Three bosons in a double well, in one dimension

Three bosons (ħ = m = 1) move in the continuum on the whole line, in the potential v(x) = −4.5/cosh²(x + 1) − 4.5/cosh²(x − 1). They have the Rydberg-dressed repulsion w(r) = 2/[1 + r⁶]. E is the lowest level, and E′ the second level.

Bounds, including those on v and orbital energies, are rounded outwards (lower ones down, upper ones up). Gaps come from the printed numbers.

Cutting the line at ±13 with Neumann conditions can only lower E, and v ≥ −0.001 outside. With one, two or three particles out there, their repulsion dropped and the rest bounded as below, the energy is at least −7.326 − 0.001 = −7.327, −4.052 − 2 × 0.001 = −4.054 or −3 × 0.001 = −0.003. So a lower bound for |x| < 13 holds on the whole line, up to −7.327.

Inside the cuts, orbitals 1 to 5 have energies of at least −4.052, −3.396, −1.909, −0.824, −0.094. Dropping w gives E ≥ −3 × 4.052 = −12.156.

A preliminary trial state gives E ≤ −9.56. Bazley's inequality w ≥ P[P(w + c)⁻¹P]⁻¹P − c holds for any projection P and shift c > 0. If P keeps the orbital products with energy under the cutoff −9.56 + 3c, all others stay at or above −9.56, and a finite matrix gives the bound. Projected singly, the pairs in the orbitals (1,1,1), even or odd under exchange, would trade means for harmonic means:
pair | number | ⟨w⟩ | 1/⟨1/(w + 0.5)⟩ − 0.5
(1,1) even | 3 | 1.174 | 0.655
First order is about −12.156 + 3 × 1.174 ≈ −8.634. The cutoff −8.06 keeps twelve states and gives −9.742. The best trial state's main configurations in the first eight orbitals have these uncertified weights.
orbitals | energy | in that matrix's lowest state | in the best trial state
(1,1,1) | −3 × 4.052 = −12.156 | 0.7110 | 0.6817
(1,2,2) | −4.052 − 2 × 3.396 = −10.844 | 0.1537 | 0.1740
(1,1,3) | −2 × 4.052 − 1.909 = −10.013 | 0.1348 | 0.1340
(1,2,4) | −4.052 − 3.396 − 0.824 = −8.272 | under 0.0001 | 0.0017
(2,3,4) | −3.396 − 1.909 − 0.824 = −6.129 | left out | 0.0017
(2,2,5) | −2 × 3.396 − 0.094 = −6.886 | left out | 0.0014
(3,3,3) | −3 × 1.909 = −5.727 | left out | 0.0013
all others | – | 0.0005 | 0.0042

Rayleigh–Ritz with walls at ±13 gives upper bounds, and gaps are relative to w's effect, 2.59.
c | cutoff | Neumann states | lower | upper | gap | time
0.5 | −8.06 | 12 | −9.75 | −9.53 | 8.5% | 60 ms
1 | −6.56 | 41 | −9.615 | −9.540 | 2.9% | 80 ms
2 | −3.56 | 169 | −9.585 | −9.564 | 0.81% | 0.13 s
3 | −0.56 | 631 | −9.579 | −9.565 | 0.54% | 0.40 s
With fewer states, Neumann cuts at ±2 give −10.049 inside and −9.537 outside, and walls there give −9.021. Neumann cuts at ±3 give −9.583 inside and −7.653 outside, and walls there give −9.555. Altogether −9.579 ≤ E ≤ −9.565.

The same method encloses the other states.
state | bound without w (inside the cuts) | main orbitals and weight | lower | upper | minus E
second level | −11.500 | (2,2,2), 49% | −8.601 | −8.589 | [0.964, 0.990]
third level | −10.844 | (1,1,5), 34% | −7.528 | −7.515 | [2.037, 2.064]

Other repulsions give:
w | E | E′ − E
0.2/[1 + r⁶] | [−11.81620, −11.81599] | [0.73454, 0.73496]
0.5/[1 + r⁶] | [−11.3544, −11.3531] | [0.8396, 0.8422]
1/[1 + r⁶] | [−10.6845, −10.6803] | [0.9425, 0.9508]
3/[1 + r⁶] | [−8.672, −8.634] | [0.908, 0.981]